Moment hierarchy for the transverse-field Ising antiferromagnet on the pendant-spin martini lattice, J = (1, 1, 1, 1), h = 0.6

Spins 1/2 with Pauli matrices X, Y, Z sit on the infinite martini lattice with one extra site hanging from every site. Its 2D cell has eight sites (A1 to A3, B, C1 to C3, D), and B(0,−1) is B shifted by (0,−1) cells. Each cell's ten bonds form four symmetry classes:
class 1, J₁ = 1: A1–A2, A1–A3, A2–A3 (making triangles)
class 2, J₂ = 1: A1–B(0,−1), A2–B(−1,0), A3–B (making three-arm stars)
class 3, J₃ = 1: A1–C1, A2–C2, A3–C3 (to the pendant sites, making dimers)
class 4, J₄ = 1: B–D (to the pendant sites, making dimers)
H = Σ J ZᵢZⱼ − h Σ Xᵢ counts each bond once, with h = 0.6. Bound the ground-state energy per site, e.

Bounds and proved ranges are rounded outwards (lower ends down, upper ends up), and a tiny safety margin can shift even round values. Gaps and percentages come from the printed numbers.

Let z₁, z₂, z₃, z₄ be the means of ⟨ZZ⟩ over each class and x(A), x(B), x(C), x(D) those of ⟨X⟩ over each letter's sites. Then e = 0.375 z₁ + 0.375 z₂ + 0.375 z₃ + 0.125 z₄ − 0.225 x(A) − 0.075 x(B) − 0.225 x(C) − 0.075 x(D). A site's X term anticommutes with its half of its bonds, of norm 2 at an A site, 2 at a B site, 0.5 at a C site and 0.5 at a D site. Their squares add, so e ≥ −(3/8)√(0.6² + 2²) − (1/8)√(0.6² + 2²) − (3/8)√(0.6² + 0.5²) − (1/8)√(0.6² + 0.5²) ≥ −1.4346.

Any state bounds e from above. These repeat a unit along the given cell vectors, perhaps with commuting or disjoint gates on top, so that interval arithmetic can evaluate them on the infinite lattice.
optimized unit | repeated by | e ≤
16 unentangled spins | (1,0) (1,−2) | −1.1184
16 spins with 20 commuting gates exp(−iθSᶻSᶻ), one a bond, in local axes | (1,0) (1,−2) | −1.1215
one 14-site and one 10-site cluster | (1,1) (1,−2) | −1.1216
one 14-site and one 10-site cluster joined by three 4-site gates | (1,1) (1,−2) | −1.1217

The matrix ⟨P†Q⟩ over any list of operators is positive semidefinite in every state. A ground state averaged over symmetries keeps its energy, so entries can be equated under translations and 6 point operations, and many vanish or coincide by spin symmetries and time reversal. Optimizing over the remaining entries, or moments, is a semidefinite program, whose dual certificate is verified in interval arithmetic. Lists are centred on A1, B, C1 and D, with 1 included, and reach is the sum of an operator's sites' distances from the centre, in bonds. For example, with A1, A2, B(0,−1), C1 as sites 0 to 3, the matrix's real part includes
P \ Q | Z₀ | Z₁ | Z₂ | Z₃ | iY₀
Z₀ | 1 | z₁ | z₂ | z₃ | x(A)
Z₁ | z₁ | 1 | ⟨Z₁Z₂⟩ | ⟨Z₁Z₃⟩ | 0
Z₂ | z₂ | ⟨Z₁Z₂⟩ | 1 | ⟨Z₂Z₃⟩ | 0
Z₃ | z₃ | ⟨Z₁Z₃⟩ | ⟨Z₂Z₃⟩ | 1 | 0
iY₀ | x(A) | 0 | 0 | 0 | 1

rung | operators added (how many at each centre) | moments | e ≥ | relative gap to −1.1217 | seconds
1 | X, Y, Z to reach 1 (15+15+6+6); H's own bond strings to reach 1 (4+4+1+1) | 41 | −1.1963 | 6.7% | <0.1
2 | X, Y, Z to reach 2 (36+42+15+15); H's own bond strings to reach 4 (12+16+5+4) | 171 | −1.1507 | 2.6% | <0.1
3 | other Pauli strings on bonds to reach 2 (40+32+8+8) | 363 | −1.1280 | 0.56% | 0.1
4 | products of spins two steps apart to reach 2 (108+135+27+27) | 1162 | −1.1243 | 0.23% | 0.9
5 | three-spin products to reach 2 (162+162+0+0) | 1357 | −1.1234 | 0.15% | 3
6 | H's own bond strings to reach 6 (26+28+12+16); other Pauli strings on bonds to reach 4 (96+128+40+32); products of spins two steps apart to reach 3 (144+135+27+27) | 4429 | −1.1230 | 0.12% | 29
Three-spin products live on connected triples.

Starting from rung 5's −1.1234, each group of operators is either dropped or extended by one shell, and the extensions' gains were used to choose rung 6:
operators | e ≥ if dropped | next reach (how many) | moments | e ≥ if extended
X, Y, Z | −1.1235 | 3 (72+78+36+42) | 2907 | −1.1234
H's own bond strings | −1.1237 | 5 (24+28+12+13) | 1951 | −1.1233
other Pauli strings on bonds | −1.1235 | 3 (96+104+32+32) | 2993 | −1.1230
products of spins two steps apart | −1.1240 | 3 (144+135+27+27) | 1811 | −1.1233
three-spin products | −1.1243 | not run | – | –
Dropping three-spin products costs most, 0.0009 or 53% of that rung's gap. Of the extensions that were run, that of other Pauli strings on bonds gains most, 0.0004 or 24% of that rung's gap. Adding other Pauli strings on bonds gained 0.0227 at first, but only 0.0001 of that is lost by dropping them now.

Rung 6 raises the −1.4346 found by hand to −1.1230, with a separate certificate that isn't printed. So −1.1230 ≤ e ≤ −1.1217. Diagonalizing 16 sites with periods (1,0) (1,−2) gives an uncertified −1.1218. Minimizing and maximizing a mean under rung 5 and e ≤ −1.1217 bounds it too.
symmetry-averaged mean | rung 6, uncertified | best trial state | proved range
z₁ | −0.324 | −0.324 | −0.332 to −0.312
z₂ | −0.928 | −0.935 | −0.955 to −0.889
z₃ | −0.810 | −0.814 | not run
z₄ | −0.837 | −0.842 | not run
x(A) | 0.297 | 0.284 | not run
x(B) | 0.185 | 0.168 | not run
x(C) | 0.553 | 0.547 | not run
x(D) | 0.532 | 0.523 | 0.400 to 0.655
ZZ on A1–D(0,−1) (2 steps) | 0.799 | not run | 0.708 to 0.871
ZZ on A1–C2 (2 steps) | 0.280 | not run | 0.250 to 0.304
ZZ on A1–C3(0,−1) (3 steps) | −0.778 | not run | −0.835 to −0.706
ZZ on A1–D (3 steps) | −0.280 | not run | not run
ZZ on A1–C2(1,0) (4 steps) | 0.279 | not run | not run

At other values of h, rung 5 and a state with commuting gates, its repeating unit and angles chosen afresh for each row, give these bounds, beside some of the rung's uncertified means:
h | e ≥ | e ≤ | relative gap | x(A) | x(B) | x(C) | x(D) | ZZ on A1–D(0,−1)
0 | −1.0001 | −0.9999 | 0.020% | 0.00 | 0.00 | 0.00 | 0.00 | 1.00
0.2 | −1.0138 | −1.0137 | 0.0099% | 0.09 | 0.05 | 0.20 | 0.20 | 0.98
0.4 | −1.0549 | −1.0546 | 0.028% | 0.18 | 0.11 | 0.39 | 0.38 | 0.91
0.8 | −1.2193 | −1.2123 | 0.58% | 0.44 | 0.30 | 0.70 | 0.67 | 0.65
1 | −1.3403 | −1.3239 | 1.2% | 0.56 | 0.44 | 0.80 | 0.77 | 0.51
1.4 | −1.6361 | −1.6006 | 2.2% | 0.74 | 0.64 | 0.90 | 0.89 | 0.29